Onsager's bound for 61 ions in a round harmonic trap

61 classical point ions move in three dimensions, each of charge q = 1. A pair at distance r has the energy qq′/r, and the trap gives each particle ρ²/2, where ρ is its distance from the centre. Enclose the lowest energy E₀.

Bounds are rounded outwards (lower ones down, upper ones up). Gaps come from the printed bounds.

Onsager's idea is to smear each charge over a ball of radius a. By Newton's theorem that can only lower the repulsions, and it adds the self-energy 3q²/(5a). The result is a charged fluid, whose energy is convex in its density, so it can't lie below the fluid's equilibrium.

The fluid. A layer that encloses the charge y balances at ρ³ = y, and adds (3/2)(y²)^(1/3) per unit charge, whose integral is 0.9(y⁵)^(1/3). Here y runs from 0 to 61, so ρ runs from 0 to 3.9365 and the energy is 850.73095.

Smearing also raises a particle's trap energy by (3/10)qa². The two costs are least at a³ = q, when the ball has the fluid's density, and then total 0.9q²/a. So a = 1, and with the unrounded a each particle costs 0.9. Subtracting 54.90000 gives E₀ ≥ 795.830.

The best of 300 numerical descents gives 795.830 ≤ E₀ ≤ 796.721. Its particles lie at these ρ:
fluid | crystal | 2a | median distance to the nearest particle
0.00–3.94 | 1 at 0.01, 12 at 1.73–1.74, 48 at 3.16–3.32 | 2.00 | 1.62

Overlapping balls account for 15.5% of the gap (uncertified, from unrounded values): 225 pairs within 2.00, the closest at 1.59. The rest is the smeared crystal's energy above the fluid's. Relative to the correlation energy, 54.01, by which the crystal undercuts the 850.73095 of the fluid, the gap is 1.6%. Other shapes, each at its best size, do no better:
smearing | lower bound | gap
hollow spheres | 793.08 | 6.7%
Gaussian clouds | 793.96 | 5.1%

By the virial theorem the trap holds a third of E₀, so in any ground state its energy is between 265.276 and 265.574, and the root-mean-square ρ between 2.9491 and 2.9509.